The two lowest ³Pᵉ levels of Ar¹⁴⁺, by Lehmann's method

Ar¹⁴⁺ has four electrons around a clamped point nucleus of charge Z = 18. In the continuum, H = Σᵢ(pᵢ²/2 − 18/rᵢ) + Σᵢ<ⱼ 1/rᵢⱼ hartree. The sector ³Pᵉ has spin 1, L = 1 and even parity, with multiplets at E₁ ≤ E₂ ≤ …. Enclose E₁ and E₂.

Bounds and ranges are rounded outwards (lower ends down, upper ends up), with c and η rounded up. Gaps and the last table's ranges come from the printed numbers.

For a large nuclear charge Z, first-order perturbation theory gives:
order as Z → ∞ | configuration | energy | at Z = 18
1 | 1s²2p² | −(5/4)Z² + 1.7261Z | −373.93
2 | 1s²2p3p | −(85/72)Z² + 1.4031Z | −357.24
3 | 1s²2p4p | −(37/32)Z² + 1.2706Z | −351.75

Lehmann's method needs a proved count of the ³Pᵉ levels below some ρ. Bazley's inequality 1/r₁₂ ≥ P(P r₁₂ P)⁻¹P gives solvable Hamiltonians below H, where P projects on pairs from a set of hydrogenic and compact Slater-type orbitals. All omitted orbitals of each l are lowered to the first of them (marked ≥) and feel no repulsion, so the lowest state that uses one is infinitely degenerate, and caps every bound.
orbitals | states | cap (core + omitted orbitals) | E₁ ≥ | E₂ ≥ | E₃ ≥
no repulsion | – | – | −405 | −382.5 | −374.625
1s, 2p–4p | 69 | ²P° + ≥5p at −355.597 | −379.986 | −362.481 | −356.654
1s, 2p–4p + 5 compact | 1022 | ²P° + ≥5p at −352.586 | −376.443 | −359.301 | −353.603
1s, 2p–5p + 14 compact | 19465 | ²P° + ≥6p at −350.145 | −375.638 | −358.634 | −352.974
1s, 2p–8p + 14 compact | 39724 | ¹S + ≥3d, ≥3d at −349.115 | −375.622 | −358.597 | −352.912

From above, 500 Gaussians exp(−Σ aᵢⱼ rᵢ·rⱼ) times one component of u × v, with u and v linear in the rᵢ, projected on ³Pᵉ, give E₁ ≤ −375.16014 and E₂ ≤ −358.1768. E₁ and E₂ are at least 16 apart; E₂ and E₃ are at least 5.2 apart. So exactly two levels lie below ρ = −352.912.

If (H − x)(H − ρ)/(H + c) is negative on a j-dimensional trial space, with H + c > 0, at least j levels lie between x and ρ. For normalized Ritz vectors ψᵢ with values Uᵢ, the inverse is needed only on Rᵢ = (H − Uᵢ)ψᵢ, and only from above (Goerisch). Split H into kinetic and potential energy, T + V. In this sector H ≥ −375.622, so a dilation gives 0.8T + V ≥ −375.622/0.8. Hence H + c ≥ 0.2(T + 40) for c = 478 ≥ 0.2 × 40 + 375.622/0.8. Heat kernels then give a matrix η ≥ ⟨Rᵢ,(T + 40)⁻¹Rⱼ⟩. As (ρ + c)/0.2 ≤ 626, level i loses about 626ηᵢᵢ/(ρ − Uᵢ) while that is well below the spacings. Otherwise a higher vector's loss can drag down the levels beneath it. The proved bounds solve the whole 2×2 problem, in ball arithmetic.
15 Gaussians (2.4 s):
  U₁ = −374.267, ‖R₁‖² = 25000, η₁₁ = 0.691, proved E₁ ≥ −423.6
  U₂ = −356.942, ‖R₂‖² = 26700, η₂₂ = 0.955, proved E₂ ≥ −391.2
50 Gaussians (10 s):
  U₁ = −375.101, ‖R₁‖² = 8270, loss ≈ 626 × 0.0531/22.2 = 1.5, proved E₁ ≥ −376.59
  U₂ = −358.082, ‖R₂‖² = 8660, loss ≈ 626 × 0.0743/5.17 = 9.0, proved E₂ ≥ −366.43
180 Gaussians (99 s):
  U₁ = −375.1586, ‖R₁‖² = 1770, loss ≈ 626 × 0.00156/22.2 = 0.044, proved E₁ ≥ −375.2026
  U₂ = −358.174, ‖R₂‖² = 1890, loss ≈ 626 × 0.00260/5.26 = 0.31, proved E₂ ≥ −358.483
500 Gaussians (870 s):
  U₁ = −375.16014, ‖R₁‖² = 334, loss ≈ 626 × 7.92×10⁻⁵/22.2 = 0.0022, proved E₁ ≥ −375.16238
  U₂ = −358.1768, ‖R₂‖² = 423, loss ≈ 626 × 1.30×10⁻⁴/5.26 = 0.015, proved E₂ ≥ −358.1922

Lower bounds with 500 Gaussians, and gaps relative to binding energies of about 29.8 and 12.8:
method | E₁ | E₂
comparison Hamiltonian | −375.622 (1.5%) | −358.597 (3.3%)
Lehmann without the weight 1/(H + c) | −438.6 (213%) | −390.2 (250%)
one vector, ρ = the next comparison level | −375.16300 (0.0096%) | −358.1922 (0.12%)
one vector, ρ = the bound just proved for the level above | −375.16294 (0.0094%) | −358.1922 (0.12%)
both vectors together | −375.16238 (0.0075%) | −358.1922 (0.12%)
For E₁, moving ρ from −358.597 to −352.912 by including the higher vector narrows the gap by a factor of 1.3.

A core with L = 0 and even parity can't couple with a free electron to Pᵉ. The ³Pᵉ continuum starts at the lowest ²P° level of Ar¹⁵⁺, which a separate calculation puts in [−345.3498, −345.3492]. The best enclosures follow, with each binding energy also written as 112.5/ν². The last two columns are the trial states', and uncertified.
i | Eᵢ | Eᵢ − E₁ | binding | ν | ⟨Σrᵢ⟩ | repulsion
1 | [−375.16238, −375.16014] | 0 | [29.8103, 29.8132] | [1.942548, 1.942644] | 0.800 | 28.59
2 | [−358.1922, −358.1768] | [16.967, 16.986] | [12.827, 12.843] | [2.9596, 2.9616] | 1.29 | 23.38